Slowest relaxation of a stirred mixture of 3 species

N particles react by
2A ⇌ A + B, k = 1 forward, 3 back
2A ⇌ 2B, k = 1 forward, 9 back
2A ⇌ 2C, k = 1 forward, 1 back
A + B ⇌ 2C, k = 3 forward, 1 back
A + C ⇌ B + C, k = 1 forward, 3 back
B + C ⇌ 2C, k = 3 forward, 1 back
at rates k·nn′/N, or k·n(n − 1)/N for like reactants. Bound the master equation's least nonzero decay rate Δ, over all compositions, as N → ∞.

All bounds are rounded outwards (lower ones down, upper ones up). The percentage width comes from the printed bounds.

Write dp/dt = −Hp/N. Detailed balance holds at A:B:C = 3:1:3, so H is similar to a sum of positive terms hᵢⱼ, one for each pair of particles. Two particles: H = [[6,−3,0,−18,0,−2], [−2,6,0,0,0,−2], [0,0,1,0,−3,0], [−2,0,0,18,0,0], [0,0,−1,0,6,−2], [−2,−3,0,0,−3,6]] on AA,AB,AC,BB,BC,CC. So a pair term has norm at most 20.576.

Upper bounds. The fractions obey a′ = −5a² − ac + 18b² + 3bc + 3c², b′ = 3a² − 6ab + ac − 18b² − 6bc + 2c², c′ = 2a² + 6ab + 3bc − 5c². Near an equilibrium, linear observables are eigenfunctions up to an error of order 1/√N, so each nonzero eigenvalue x of the linearized dynamics is at least Δ. Its matrix is minus the Jacobian. For example, by composition A:B:C,
3:1:3 has [[33,−45,−18], [−15,72,−9], [−18,−27,27]]/7, x(7x² − 132x + 567) = 0, so Δ ≤ (66 − 3√43)/7 ≤ 6.6183.

Lower bounds. H² sums products of pair terms that coincide (≥ 0), share one particle (T) or are disjoint (R ≥ 0). If T + tR ≥ κH for n particles and some fixed t, averaging over the n-subsets of N particles gives T + tR(n − 3)/(N − 3) ≥ κH(N − 2)/(n − 2). For large N the left side is at most H², so Δ ≥ κ/(n − 2). For n = 3, κ is the least generalized eigenvalue away from the zero mode. On the class of connected states on which H acts:
AAA,AAB,AAC,ABB,ABC,ACC,BBB,BBC,BCC,CCC: H = [[18,−6,0,−18,0,−2,0,0,0,0], [−6,18,0,−6,0,−2,−54,0,−2,0], [0,0,8,0,−6,0,0,−18,0,−6], [−6,−2,0,30,0,0,0,0,−2,0], [0,0,−4,0,13,−2,0,−6,0,−6], [−6,−6,0,0,−3,8,0,0,−6,0], [0,−2,0,0,0,0,54,0,0,0], [0,0,−2,0,−1,0,0,30,−2,0], [0,−2,0,−6,0,−2,0,−6,18,−6], [0,0,−2,0,−3,0,0,0,−6,18]], T = [[234,−108,0,−396,0,−22,324,0,60,0], [−108,318,0,−144,0,−16,−2592,0,−30,12], [0,0,46,0,−39,6,0,−216,60,−66], [−132,−48,0,576,0,16,0,0,−72,12], [0,0,−26,0,126,−18,0,−180,42,−102], [−66,−48,6,144,−27,46,324,54,−102,36], [12,−96,0,0,0,4,1944,0,0,0], [0,0,−24,0,−30,6,0,504,−72,18], [60,−30,20,−216,21,−34,0,−216,258,−144], [0,12,−22,36,−51,12,0,54,−144,234]], κ = −0.1914
That proves nothing.

Lower bounds on Δ as n grows. Knabe's version uses only the n-particle gap ε and the pair term's norm, and the other columns are κ/(n − 2):
n | largest matrix | gap ε of H ≥ | Knabe (ε − 20.576)/(n − 2) | t = 0 | t = 1 | t = 100 | seconds
3 | 10 | 2.956 | none | fails (≈ −0.19) | fails (≈ −0.19) | fails (≈ −0.19) | 0.01
4 | 15 | 6.244 | none | 0.591 | 1.39 | 6.565 | 0.02
5 | 21 | 10.64 | none | 1.00 | 2.36 | 6.599 | 0.03
7 | 36 | 22.77 | 0.4388 | 1.42 | 3.84 | 6.6091 | 0.03
10 | 66 | 49.34 | 3.5955 | 1.70 | 5.72 | 6.6130 | 0.04
15 | 136 | 91.49 | 5.45 | 1.90 | 6.39 | 6.6152 | 0.08
25 | 351 | 157.7 | 5.96 | 2.04 | 6.49 | 6.6166 | 0.6

So 6.6166 ≤ Δ ≤ 6.6183, a width of 0.026% of the upper bound. A worst state (uncertified) at n = 25, t = 100 has mean composition 43:14:43%, against 43:14:43% for the best equilibrium above.